Raising a lower bound a few operators at a time: one C–N π bond and two lone pairs of the molecule C=NON=C with its O–N4–C5–H8 dihedral at 30°

The molecule C₂H₄N₂O (SMILES C=NON=C, with its heavy atoms numbered from the left), turned about its N4–C5 bond so that the dihedral O–N4–C5–H8 is 30° (from 0°). Bond lengths in Å: N4–C5 1.25. We keep 6 electrons in 4 localized RHF/6-31G orbitals, and freeze the other 32. Filled in the mean field: 1 = p(O), 2 = sp(N4), 3 = π(N4–C5). Empty: 4 = π*(N4–C5).

Let a_p and b_p remove an up and a down electron from orbital p, and E_pq = a_p†a_q + b_p†b_q. Then H = Σ h_pq E_pq + ½ Σ (pq|rs) (E_pq E_rs − δ_qr E_ps) is defined by these rounded integrals, with h_pq = h_qp and (pq|rs) = (qp|rs) = (rs|pq). Any others are set to zero. That can drop small repulsion integrals, apart from their mean field, which we add to h. With that and the rounding, this H is only a model of the active space. Energies are in millihartree.
h11 = −2514, h22 = −2940, h33 = −2488, h44 = −2129, h12 = −25, h13 = −141, h14 = 2, h23 = 10, h24 = −14, h34 = −463
(11|11) = 752, (11|22) = 311, (11|33) = 286, (11|44) = 290, (22|22) = 782, (22|33) = 486, (22|44) = 479, (33|33) = 504, (33|44) = 505, (44|44) = 531
(13|13) = 4, (14|14) = 18, (23|23) = 41, (24|24) = 43, (34|34) = 159
(11|13) = 7, (11|14) = −77, (11|23) = 4, (11|24) = 6, (11|34) = 55, (22|13) = 23, (22|14) = 21, (22|23) = 2, (22|34) = 172, (33|13) = 8, (33|14) = 30, (33|23) = −2, (33|34) = 50, (44|13) = 3, (44|14) = 32, (44|34) = 20
(12|23) = 5, (12|24) = 5, (13|34) = 22, (14|34) = −6, (23|24) = 40, (23|34) = −2, (24|34) = −4

E₀ is the lowest energy of this finite-basis H for 6 electrons with total spin 0. ⟨H⟩ is linear in the moments γ_pq = ⟨E_pq⟩ and Γ(pq|rs) = ⟨E_pq E_rs⟩ − δ_qr γ_ps, the spin-free one- and two-electron reduced density matrices (RDMs). As H is real, we can take the state to be real, with γ_pq = γ_qp and Γ(pq|rs) = Γ(rs|pq) = Γ(qp|sr). Minimizing ⟨H⟩ over all values of the moments that meet a chosen set of necessary conditions is a semidefinite program, and gives a lower bound (the variational 2-RDM method, or bootstrap).

Our operators are the excitations E_pq, the triplet excitations M_pq = √6 b_p†a_q, the singlet pairs S_pq = b_q a_p + b_p a_q, the triplet pairs T_pq = √6 a_q a_p, the hole pairs S† and T†, and c_p = √2 a_p and c†. The square roots only clear fractions. Averaging a state over all directions of its spin leaves γ and Γ unchanged, so we always do so, for trial states too. Then γ and Γ determine the averages of our operators' products. Normal ordering gives
⟨E_pq†E_rs⟩ = δ_pr γ_qs + Γ(qp|rs)
⟨M_pq†M_rs⟩ = 3δ_pr γ_qs − Γ(qp|rs) − 2Γ(qs|rp)
⟨S_pq†S_rs⟩ = Γ(pr|qs) + Γ(ps|qr)
⟨T_pq†T_rs⟩ = Γ(pr|qs) − Γ(ps|qr)
For holes, add 2δ_pq w_rs + 2δ_rs w_pq − δ_ps w_rq − δ_rq w_ps to each Γ(pq|rs), where w = δ − γ.

The N-representability conditions that we impose are:
- Sum rules, two for the number of electrons and one for the total spin: R = Σ γ_pp − 6, R_pq = Σ_r Γ(pq|rr) − 5γ_pq and V_pq = Σ_r Γ(pr|rq) + γ_pq are zero.
- Box bounds: 0 ≤ γ_pp ≤ 2, 0 ≤ Γ(pp|qq) ≤ 4, and any other γ is within ±1 and Γ within ±2.
- ⟨A†A⟩ ≥ 0 for each single operator A above.
- The square O†O has ⟨O†O⟩ ≥ 0 for every real combination O of the operators in a chosen basis, so that their moment matrix ⟨A†B⟩ is positive semidefinite. It has a block for each type of operator, and the constant 1 counts as type E. Complete blocks give the P (S, T), Q (S†, T†) and G (E, M) conditions. With only two holes, Q alone would already be exact.

This H is small enough to diagonalize, so we do that first. To make a trial state, we take the main kets of the exact lowest state, and optimize and round their amplitudes. This trial state, which we don't normalize, gives an upper bound. In its kets, pq creates the singlet pair a_p†b_q† + a_q†b_p†, and pp creates a_p†b_p†.
ψ = 200|11 22 33⟩ − 44|11 22 44⟩ − 6|11 33 44⟩ − 5|13 22 44⟩ − 3|11 22 34⟩ − 2|22 33 44⟩
Its energy is U ≈ −9641.028, and its correlation energy, counted from its first ket, is 37. The orbitals hold 2.00, 2.00, 1.91 and 0.10 electrons, each rounded separately. By the gap we mean U minus the lower bound, and by a gain or loss a rise or fall of the lower bound. We also solve with complete blocks beforehand, and use that bound and E₀ to judge our progress and decide when to stop.

We start with these operators in the basis:
Complete blocks: S, T
The bound is then −10231.

At each step we look for single operators or small groups that would rule out the current minimizer, and shortlist them, mainly by cheap estimates that use ψ. We try each candidate by solving again, and keep the one that raises the bound most per operator. Those that we show or work through are picked afterwards: the winner, and a sample that favours large gains and violations. Choices are made before rounding, and ties or very near ties are broken arbitrarily. Gains, losses and computed bounds follow from the rounded gaps, so a very small gain or loss shows as zero. Moments, matrix entries, weights and other diagnostics are each rounded from unrounded values, so they can disagree in the last digits, or show as zero when small. Numbers are computed in floating point unless they are called proved. Proved bounds are rounded outwards, and the windows between them come from the printed numbers, as do percentages. By the minimizer we mean the optimal moments, taken near their analytic centre if they aren't unique.

The dual solution is a certificate: it writes ⟨H⟩ as the bound plus nonnegative terms, such as weighted squares. A term's slack is its value in ψ, so the slacks add up to the gap and show where the bound, or ψ, falls short. In a tight certificate, an operator's square can therefore have a large weight only if the operator nearly annihilates ψ. A certificate's split into squares isn't unique, so squares that we quote in different places can come from different splits. If a square averages to −v at the minimizer, forcing it up to zero should raise the bound by about kv²/2, where k is its stiffness. A new operator often gains more than that, since it allows other squares too. One extra solve gives the stiffness of every square: 1/k = gᵀ(∇²Φ)⁻¹g, where g is the gradient of that average with respect to the independent moments, and Φ = −μ Σ log det is the interior-point solver's barrier, summed over the blocks and scalar inequalities, at the central path's point with μ = gap/200. These estimates can be a poor guide, so we leave them out at steps where box bounds account for much of the gap, and out of a step's table, or its set of worked examples, if that has an estimate far above the gap.

Step 1. The gap is 590. We try 22 candidates, and show 7.
The off-diagonal moments that lower the minimizer's energy most, relative to ψ, are Γ(22|34) = −1.55 (−0.04 in ψ; coefficient 344 in ⟨H⟩, counting every term with this moment), γ13 = 0.64 (0.01 in ψ; coefficient −282 in ⟨H⟩), γ34 = 0.15 (−0.02 in ψ; coefficient −926 in ⟨H⟩) and Γ(11|14) = 0.82 (0.00 in ψ; coefficient −154 in ⟨H⟩).
add | lowest eigenvector of the enlarged matrix | eigenvalue −v | eigenvector's square in ψ | k | kv²/2 | gain
E11, E22, E34 | 0.7 E34 + 0.5 E22 − 0.5 E11 | −2.2 | 0.05 | 470 | 1137 | 206
M12, M21 | 0.7 M12 + 0.7 M21 | −3.9 | <0.01 | 2.8 | 21 | 18
M12, M21, M33 | 0.6 M12 + 0.6 M21 − 0.5 M33 | −6.4 | <0.01 | 2.0 | 41 | 22
M12, M32 | 0.8 M12 + 0.6 M32 | −2.3 | 0.09 | 29 | 77 | 41
M23, M24 | 0.7 M24 − 0.7 M23 | −2.6 | 0.01 | 120 | 406 | 121
T13†, T14† | 0.7 T13† − 0.7 T14† | −2.5 | 0 | 190 | 594 | 155
T23†, T24† | 0.7 T23† + 0.7 T24† | −2.5 | 0 | 190 | 594 | 155
We keep T13† and T14†. Since T13† puts an electron into the nearly full p(O), it nearly annihilates ψ, and its square averages to about 0 there. The new certificate has T13† in the square of T13† − 0.06 T14†, with weight 677.

Step 2. The gap is 435. We try 22 candidates, and show 10.
Slack in each block or other part of the certificate, leaving out any that rounds to zero: box bounds 54, single operators 1, S 350, T 30.
Terms with most slack, taking at most one from each block: the square of S24 + 0.82 S23 + 0.48 S22 + 0.4 S33 + … with weight 39 has 107; 23(2 − Γ(13|22)) has 46; the square of T23 + 0.97 T12 − 0.76 T24 + 0.26 T34 + … with weight 2.2 has 26.
Off the diagonal, the energy is lowered most by γ13 = 0.87 (0.01 in ψ; coefficient −282 in ⟨H⟩), Γ(11|14) = 0.74 (0.00 in ψ; coefficient −154 in ⟨H⟩), Γ(22|34) = −0.37 (−0.04 in ψ; coefficient 344 in ⟨H⟩) and γ34 = 0.08 (−0.02 in ψ; coefficient −926 in ⟨H⟩).
The minimizer has Γ(23|42) = −0.62 (0.02 in ψ; coefficient 80 in ⟨H⟩) and Γ(22|33) = 3.01 (3.81 in ψ). For A = S23† and B = S24†,
⟨A†A⟩ = 2 − γ22 − γ33 + Γ(22|33) + Γ(23|32) = 0.25
⟨A†B⟩ = −γ34 + Γ(22|34) + Γ(23|42) = −1.07, ⟨B†B⟩ = 2 − γ22 − γ44 + Γ(22|44) + Γ(24|42) = 0.42
So O = A + 0.9B has ⟨O†O⟩ = −1.3, against 0 in ψ.
Adding S23† and S24† would give the enlarged matrix the lowest eigenvalue −0.73, whose eigenvector's square has stiffness 440, which suggests a gain of 117. They gain 77.
Other candidates:
add | eigenvector | −v | in ψ | k | kv²/2 | gain
M11, M14 | 0.7 M11 + 0.7 M14 | −2.2 | <0.01 | 29 | 70 | 73
M11, M31 | 0.7 M11 + 0.7 M31 | −3.3 | 0.10 | 29 | 158 | 45
M13, M21, M33 | 0.6 M13 − 0.6 M21 + 0.6 M33 | −5.0 | <0.01 | 1.7 | 21 | 11
S11†, S14† | 0.7 S11† − 0.7 S14† | −1.5 | <0.01 | 81 | 91 | 89
S14†, S34† | 0.7 S14† + 0.7 S34† | −1.3 | <0.01 | 190 | 161 | 90
T23† | 0.7 T23† − 0.7 T13† + 0.2 T14† | −2.0 | 0 | 6.2 | 12 | 8
T24† | 0.7 T24† + 0.7 T14† + 0.1 T13† | −2.0 | 0 | 8.6 | 17 | 9
T34† | 0.7 T34† + 0.6 T14† + 0.3 T13† | −1.6 | 0 | 36 | 46 | 23
c1†, c3† | 0.8 c1† + 0.7 c3† | −0.76 | 0.031 | 650 | 188 | 79
We keep S14† and S34†. Since S34† puts an electron into the nearly full π(N4–C5), it nearly annihilates ψ, and its square averages to only 0.0009 there. The new certificate has S34† in the square of S34† + 0.77 S14†, with weight 68, and its cross terms with S34† supply −105 of the coefficient −282 of γ13 in ⟨H⟩.

Step 3. The gap is 345. We try 22 candidates, and show 12.
(a) The minimizer has Γ(11|14) = 0.71 (0.00 in ψ; coefficient −154 in ⟨H⟩), γ11 = 1.85, γ14 = 0.11, γ44 = 0.49, Γ(11|11) = 1.71, Γ(11|44) = 0.84 and Γ(14|41) = −0.20. For O = S11† − 0.9 S14†,
⟨O†O⟩ = [4 − 4γ11 + 2Γ(11|11)] + 0.81[2 − γ11 − γ44 + Γ(11|44) + Γ(14|41)] − 1.8[2Γ(11|14) − 2γ14] = 0.02 + 0.24 − 2.16 = −1.90, against less than 0.01 in ψ.
Adding S11† would give eigenvalue −1.5 and stiffness 44, so we expect 50. It gains 39.
(b) The minimizer has Γ(22|44) = 0.87 (0.19 in ψ) and Γ(23|42) = −0.61 (0.02 in ψ; coefficient 80 in ⟨H⟩). For A = M24 and B = M23,
⟨A†A⟩ = 3γ44 − 2Γ(22|44) − Γ(24|42) = 0
⟨A†B⟩ = 3γ34 − 2Γ(22|34) − Γ(23|42) = 1.54, ⟨B†B⟩ = 3γ33 − 2Γ(22|33) − Γ(23|32) = 0.34
So O = A − 0.9B has ⟨O†O⟩ = −2.5, against 0.01 in ψ.
Adding M23 and M24 would give eigenvalue −1.4 and stiffness 100, so we expect 98. They gain 49.
(c) The minimizer has Γ(11|23) = −2 (0.00 in ψ; coefficient 8 in ⟨H⟩) and Γ(12|31) = 1.02 (0.00 in ψ; coefficient 0 in ⟨H⟩). For A = T12† and B = T13†,
⟨A†A⟩ = 6 − 3γ11 − 3γ22 + Γ(11|22) − Γ(12|21) = 0
⟨A†B⟩ = −3γ23 + Γ(11|23) − Γ(12|31) = −1.60, ⟨B†B⟩ = 6 − 3γ11 − 3γ33 + Γ(11|33) − Γ(13|31) = 0
So O = A + B has ⟨O†O⟩ = −3.2, against 0 in ψ.
Adding T12† would give eigenvalue −2.2 and stiffness 7.7, so we expect 19. It gains 7.
Gains from other candidates: E23 and E32 → 24; M22 and M34 → 37; M23 and M32 → 30; M24 and M32 → 23; S13† → 11; S13†, S22† and S33† → 122; S22† → 36; S23† → 2; T34† → 15.
We keep S13†, S22† and S33†. The new certificate has S33† in the square of S34† + 0.63 S14† − 0.4 S33† − 0.37 S22† + …, with weight 34, and its cross terms with S33† supply 21 of the coefficient 41 of Γ(23|23) in ⟨H⟩.

Step 4. The gap is 222.8. We try 22 candidates.
Slack by part: box bounds 70, S 138, S† 2, T 13.
As a check, we then solve for each operator not yet in block S†, with these gains: S11† → 53.6; S12† → 9.7; S23† → 7.0; S24† → 28.9; S44† → 47.0.
And for each not yet in block T†: T12† → 30.6; T23† → 18.7; T24† → 19.8; T34† → 27.5.
The best of these is also the best of our candidates. We keep S11†, which puts a singlet pair into p(O).

Step 5. The gap is 169.2. We try 23 candidates, and show 12.
Terms with most slack: the square of S24 + 0.57 S23 + 0.14 S12 − 0.05 S44 + … with weight 75 has 54; 10(2 − Γ(12|33)) has 19; the square of T34 + 0.81 T13 + 0.64 T12 + 0.51 T14 + … with weight 2.2 has 14.
(a) The minimizer has Γ(12|23) = −2 (−0.01 in ψ; coefficient 10 in ⟨H⟩), γ22 = 1.99, γ33 = 1.69, Γ(11|33) = 3.08, Γ(13|22) = 1.69, Γ(13|31) = −1.46 and Γ(22|22) = 1.99. For O = M22 − 0.9 M13,
⟨O†O⟩ = [3γ22 − 3Γ(22|22)] + 0.81[3γ33 − 2Γ(11|33) − Γ(13|31)] + 1.8[2Γ(12|23) + Γ(13|22)] = 0.00 + 0.30 − 4.16 = −3.86, against less than 0.01 in ψ.
Adding M13 and M22 gains 37.3.
(b) The minimizer has γ34 = −0.23 (−0.02 in ψ; coefficient −926 in ⟨H⟩) and γ44 = 0.50 (0.10 in ψ). For A = S33†, B = S34† and C = S44†,
⟨A†A⟩ = 4 − 4γ33 + 2Γ(33|33) = 0.30
⟨A†B⟩ = −2γ34 + 2Γ(33|34) = 0.25, ⟨B†B⟩ = 2 − γ33 − γ44 + Γ(33|44) + Γ(34|43) = 0.21
⟨A†C⟩ = 2Γ(34|34) = −1.16, ⟨B†C⟩ = −2γ34 + 2Γ(34|44) = 0.68, ⟨C†C⟩ = 4 − 4γ44 + 2Γ(44|44) = 2.55
So O = A − 0.8B + 0.6C has ⟨O†O⟩ = −1.1, against 0.52 in ψ.
Adding S44† gains 55.2.
Gains from other candidates: E12 and E32 → 36.6; E13 and E23 → 25.0; M13 and M33 → 33.4; M22, M31 and M32 → 39.1; M22 and M32 → 12.5; M23 and M24 → 30.7; S24† → 48.1; T12† → 28.8; T24† → 22.3; T34† → 41.1.
We keep S44†, which puts a singlet pair into π*(N4–C5). To see why S33† and S44† go together, note that S33†|11 22 44⟩ = S44†|11 22 33⟩. These kets have amplitudes −44 and 200 in ψ, so they cancel in S33† + 0.22 S44†. Its square averages to 0 in ψ, against 0.18 for S33† alone. The new certificate has S44† in the square of S33† − 0.99 S34† − 0.52 S14† + 0.38 S44† + …, with weight 58, and its cross terms with S44† supply 87 of the coefficient 159 of Γ(34|34) in ⟨H⟩.

In tables, O combines the new operators, and perhaps some already in the basis, so that its square has a negative average at the minimizer.

Step 6. The gap is 114.0. We try 22 candidates, and show 10.
Terms with most slack: the square of S14 − 0.69 S34 + 0.3 S12 − 0.28 S11 + … with weight 26 has 23; 10(2 − Γ(12|33)) has 20.
The minimizer has Γ(13|33) = 0.61 (0.00 in ψ; coefficient 16 in ⟨H⟩), γ33 = 1.70 (1.91 in ψ), Γ(11|33) = 3.21, Γ(13|31) = −1.57 and Γ(33|33) = 1.52. For O = M13 + 0.9 M33,
⟨O†O⟩ = [3γ33 − 2Γ(11|33) − Γ(13|31)] + 0.81[3γ33 − 3Γ(33|33)] − 5.4Γ(13|33) = 0.25 + 0.44 − 3.29 = −2.60, against less than 0.01 in ψ.
Adding M13 and M33 gains 35.4.
Other candidates:
add | O | ⟨O†O⟩ | in ψ | gain
E21, E23 | E21 + E23 | −2.7 | <0.01 | 32.8
M11, M31 | M11 + 0.9 M31 | −2.5 | 0.17 | 32.6
M13, M22 | M22 − 0.9 M13 | −4.1 | <0.01 | 35.2
M13, M22, M23 | M13 − M22 + 0.9 M23 | −11 | <0.1 | 47.6
S23† | S22† + S23† | −1.8 | <0.01 | 17.1
S24† | S24† − 0.8 S34† | −1.2 | <0.01 | 55.6
T12† | T12† + T13† | −3.9 | 0 | 29.0
T23† | T13† − T23† | −3.1 | 0 | 21.3
T34† | T14† + T34† | −3.4 | 0 | 33.0
We keep S24†, which puts a singlet pair into sp(N4) and π*(N4–C5).

Step 7. The gap is 58.4. We try 22 candidates, and show 11.
Terms with most slack: the square of S14 − 0.82 S34 − 0.5 S24 − 0.13 S11 + … with weight 52 has 17; 4.2(2 + Γ(12|23)) has 8.
(a) The minimizer has Γ(12|23) = −2 (−0.01 in ψ; coefficient 10 in ⟨H⟩), γ22 = 1.95, γ33 = 1.71, Γ(11|33) = 3.19, Γ(13|22) = 1.61, Γ(13|31) = −1.56 and Γ(22|22) = 1.91. For O = M13 − M22,
⟨O†O⟩ = [3γ33 − 2Γ(11|33) − Γ(13|31)] + [3γ22 − 3Γ(22|22)] + 2[2Γ(12|23) + Γ(13|22)] = 0.31 + 0.12 − 4.78 = −4.35, against less than 0.01 in ψ.
Adding M13 and M22 gains 32.5.
(b) The minimizer has Γ(23|33) = 0.57 (0.00 in ψ; coefficient −4 in ⟨H⟩). For A = S23† and B = S33†,
⟨A†A⟩ = 2 − γ22 − γ33 + Γ(22|33) + Γ(23|32) = 0
⟨A†B⟩ = −2γ23 + 2Γ(23|33) = 1.40, ⟨B†B⟩ = 4 − 4γ33 + 2Γ(33|33) = 0.23
So O = A − 0.9B has ⟨O†O⟩ = −2.3, against 0.15 in ψ.
Adding S23† gains 41.2.
Gains from other candidates: E12 and E32 → 32.2; E12, E32 and E33 → 35.9; E21 and E23 → 30.8; M12, M13 and M22 → 36.9; M13 and M33 → 33.3; T12† → 4.2; T23† → 1.4; T24† → 1.2; T34† → 31.7.
We keep S23†, which puts a singlet pair into sp(N4) and π(N4–C5).

Step 8. The gap is 17.18. We try 22 candidates, and show 9.
Terms with most slack: the square of S34 − 0.98 S14 + 0.37 S24 − 0.08 S44 + … with weight 82 has 7.3; the square of S33† + 0.79 S13† + 0.52 S22† − 0.44 S14† + … with weight 69 has 4.3.
The minimizer has Γ(12|43) = −0.63 (0.00 in ψ; coefficient 0 in ⟨H⟩), Γ(12|23) = −0.59 (−0.01 in ψ; coefficient 10 in ⟨H⟩), Γ(23|34) = −0.42 (0.00 in ψ; coefficient −4 in ⟨H⟩), γ22 = 1.96, γ24 = 0.00, γ44 = 0.23, Γ(12|21) = −1.93, Γ(23|32) = −1.80 and Γ(34|43) = −0.05. For O = E12 + 0.8 E32 + 0.8 E34,
⟨O†O⟩ = [γ22 + Γ(12|21)] + 0.64[γ22 + Γ(23|32)] + 0.64[γ44 + Γ(34|43)] + 1.6Γ(12|23) + 1.6Γ(12|43) + 1.28[γ24 + Γ(23|34)] = 0.03 + 0.10 + 0.12 − 0.94 − 1.01 − 0.54 = −2.24, against 0.10 in ψ.
Adding E12, E32 and E34 would give eigenvalue −1.0 and stiffness 26, so we expect 13. They gain 6.67.
Other candidates:
add | eigenvector | −v | in ψ | k | kv²/2 | gain
M13, M23 | 0.7 M13 + 0.7 M23 | −1.4 | <0.01 | 4.8 | 4.7 | 6.14
M21, M24 | 0.7 M24 − 0.7 M21 | −0.52 | 0.005 | 41 | 5.5 | 4.69
S12† | 0.7 S12† + 0.5 S11† + 0.3 S33† − 0.2 S22† + … | −1.4 | <0.01 | 0.079 | 0.08 | 12.94
T12† | 0.7 T12† + 0.7 T14† − 0.2 T13† | −0.86 | 0 | 12 | 4.4 | 2.88
T23† | 0.7 T23† + 0.5 T14† − 0.5 T13† | −1.8 | 0 | 5.3 | 8.6 | 4.13
T24† | 0.7 T24† + 0.5 T14† + 0.5 T13† | −1.7 | 0 | 0.39 | 0.56 | 4.09
T34† | 0.7 T34† + 0.7 T13† + 0.3 T14† | −1.1 | 0 | 10 | 6.1 | 6.40
c1†, c2† | 0.7 c1† + 0.7 c2† | −0.26 | 0.002 | 220 | 7.4 | 6.24
We keep S12†, which puts a singlet pair into p(O) and sp(N4).

Step 9. The gap is 4.24. We try 22 candidates, and show 7.
Slack by part: S† 1.68, T 2.56.
The minimizer has Γ(12|43) = −0.59 (0.00 in ψ; coefficient 0 in ⟨H⟩) and Γ(13|42) = 0.59 (0.00 in ψ; coefficient 0 in ⟨H⟩). For A = T14† and B = T23†,
⟨A†A⟩ = 6 − 3γ11 − 3γ44 + Γ(11|44) − Γ(14|41) = 0
⟨A†B⟩ = Γ(12|43) − Γ(13|42) = −1.18, ⟨B†B⟩ = 6 − 3γ22 − 3γ33 + Γ(22|33) − Γ(23|32) = 0
So O = A + B has ⟨O†O⟩ = −2.4, against 0 in ψ.
Adding T23† would give eigenvalue −1.2 and stiffness 2.9, so we expect 2.1. It gains 0.36.
Other candidates:
add | eigenvector | −v | in ψ | k | kv²/2 | gain
E21, E24 | 0.7 E21 − 0.7 E24 | −0.28 | 0.002 | 72 | 2.8 | 2.43
E31, E34 | 0.7 E34 + 0.7 E31 | −0.19 | 0.10 | 67 | 1.2 | 1.10
M12, M14 | 0.7 M14 − 0.7 M12 | −0.20 | 0.004 | 55 | 1.1 | 0.96
M14, M22 | 0.7 M14 + 0.7 M22 | −0.28 | 0.002 | 70 | 2.7 | 2.44
T12† | 0.7 T12† + 0.7 T14† + … | −0.42 | 0 | 14 | 1.2 | 1.04
T34† | 0.7 T34† + 0.7 T13† − 0.03 T14† | −0.57 | 0 | 18 | 2.9 | 2.80
We keep T34†, which puts a triplet pair into π(N4–C5) and π*(N4–C5).

Step 10. The gap is 1.439. We try 22 candidates, and show 9.
Slack by part: S† 0.46, T 0.98.
(a) The minimizer has Γ(11|24) = −0.31 (0.00 in ψ; coefficient 12 in ⟨H⟩) and Γ(12|41) = 0.27 (0.00 in ψ; coefficient 0 in ⟨H⟩). For A = T12† and B = T14†,
⟨A†A⟩ = 6 − 3γ11 − 3γ22 + Γ(11|22) − Γ(12|21) = 0
⟨A†B⟩ = −3γ24 + Γ(11|24) − Γ(12|41) = −0.45, ⟨B†B⟩ = 6 − 3γ11 − 3γ44 + Γ(11|44) − Γ(14|41) = 0
So O = A + B has ⟨O†O⟩ = −0.90, against 0 in ψ.
Adding T12† would give eigenvalue −0.45 and stiffness 17, so we expect 1.7, except that a gain can't exceed the gap. It gains 1.385.
(b) The minimizer has Γ(11|24) = −0.307 (0.00 in ψ; coefficient 12 in ⟨H⟩), γ22 = 2.00, γ24 = −0.040, γ44 = 0.10, Γ(11|22) = 3.99, Γ(11|44) = 0.20, Γ(12|21) = −1.99, Γ(12|41) = 0.27 and Γ(14|41) = −0.10. For O = M12 − M14,
⟨O†O⟩ = [3γ22 − 2Γ(11|22) − Γ(12|21)] + [3γ44 − 2Γ(11|44) − Γ(14|41)] − 2[3γ24 − 2Γ(11|24) − Γ(12|41)] = 0.01 + 0.00 − 0.45 = −0.44, against 0.008 in ψ.
Adding M12 and M14 would give eigenvalue −0.22 and stiffness 69, so we expect 1.7, except that a gain can't exceed the gap. They gain 1.342.
Gains from other candidates: E12 and E14 → 1.371; E12, E32 and E34 → 0.609; E13 and E24 → 0.194; E21 and E41 → 0.781; E32 and E34 → 0.609; T23† → 1.385; T24† → 0.047.
We keep T12†, which puts a triplet pair into p(O) and sp(N4).

With 14 operators added, the bound is −9641.082 and the gap is 0.054. We stop here, because little is left to gain in this way.

Completing every block, which gives all of P, Q and G, would leave a gap of 0.054. Adding the T1 and T2 conditions as well, ⟨O†O + OO†⟩ ≥ 0 for every cubic O, would leave 0.054.

To see which of the first 9 choices still matter, we take each out of the final basis in turn:
operators | gain when added | loss if removed now
T13†, T14† | 155 | 143.7
S14†, S34† | 90 | 81.9
S13†, S22†, S33† | 122 | 95.1
S11† | 53.6 | 9.43
S44† | 55.2 | 6.03
S24† | 55.6 | 5.88
S23† | 41.2 | 15.66
S12† | 12.94 | 8.47
T34† | 2.80 | 3.15

For a proof in whole numbers, we take the conditions that we chose, and leave out operators or split blocks wherever that loses little. We then search for whole numbers near their sum-of-squares certificate for 20⟨H⟩, by lattice reduction and simulated annealing, having found nothing good enough for 10⟨H⟩. Each Gram matrix Z below is given by its lower triangle. It is positive semidefinite, since in Gaussian elimination every pivot is positive, and so Σ Z_AB ⟨A†B⟩ ≥ 0.

S12†: 9471
S13†: −180 8835
S11†: 250 800 8524
S23†: 1010 250 0 8010
S22†: 250 50 0 −200 5479
S14†: 60 340 −1090 0 50 5375
S34†: 0 200 0 −20 400 700 5318
S24†: −60 0 0 1910 0 250 −260 4320
S33†: 0 810 20 −240 205 220 290 −20 3691
S44†: 0 −60 90 −40 215 0 −10 0 795 186
Pivots: 9471, 8832, 8444, 7894, 5465, 5212, 5194, 3825, 3584, 0.29

T13†: 27385
T14†: −770 27375
T34†: 80 −90 13402
T12†: 0 40 0 13377
Pivots: 27385, 27353, 13401, 13377

Sum rules: 75216 R − 24391 R11 − 500 R12 − 1100 R13 + 960 R14 + 7819 R22 + 520 R23 + 40 R24 − 6109 R33 + 3060 R34 − 2559 R44 + 14863 V11 − 500 V12 − 1820 V13 + 320 V14 − 10957 V22 + 360 V23 − 40 V24 + 3767 V33 − 2220 V34 + 7497 V44
Subtract the averages of all these from 20⟨H⟩. For example, these coefficients of 20⟨H⟩ split as follows:
γ13: −5640 = −9860 (S†) + 540 (T†) + 3680 (sum rules)
γ34: −18520 = −5620 (S†) + 4620 (T†) − 17520 (sum rules)
Γ(11|34): 2200 = 680 (S†) − 1540 (T†) + 3060 (sum rules)
Γ(13|31): 80 = 8835 (S†) − 27385 (T†) + 18630 (sum rules)
Γ(22|34): 6880 = 3820 (S†) + 3060 (sum rules)
Γ(23|32): 820 = 8010 (S†) − 7190 (sum rules)
Γ(24|24): 860 = 860 (S†)
Γ(24|42): 860 = 4320 (S†) − 3460 (sum rules)
Γ(33|34): 2000 = 1160 (S†) + 840 (sum rules)
Γ(34|34): 3180 = 3180 (S†)
The remainder is −192116 − 126γ11 − 116γ22 − 56Γ(11|22) + 48Γ(33|44), which by the box bounds is at least −192824.
So E₀ ≥ −192824/20. The computed bound was −9641.082, so this shorter proof gives up 0.118.

With the trial state, we have proved −9641.200 ≤ E₀ ≤ −9641.028, a window of 0.172, or 0.46% of ψ's correlation energy. Our earlier diagonalization gave E₀ ≈ −9641.082, so the lower bound is off by 0.118 and the upper by 0.054.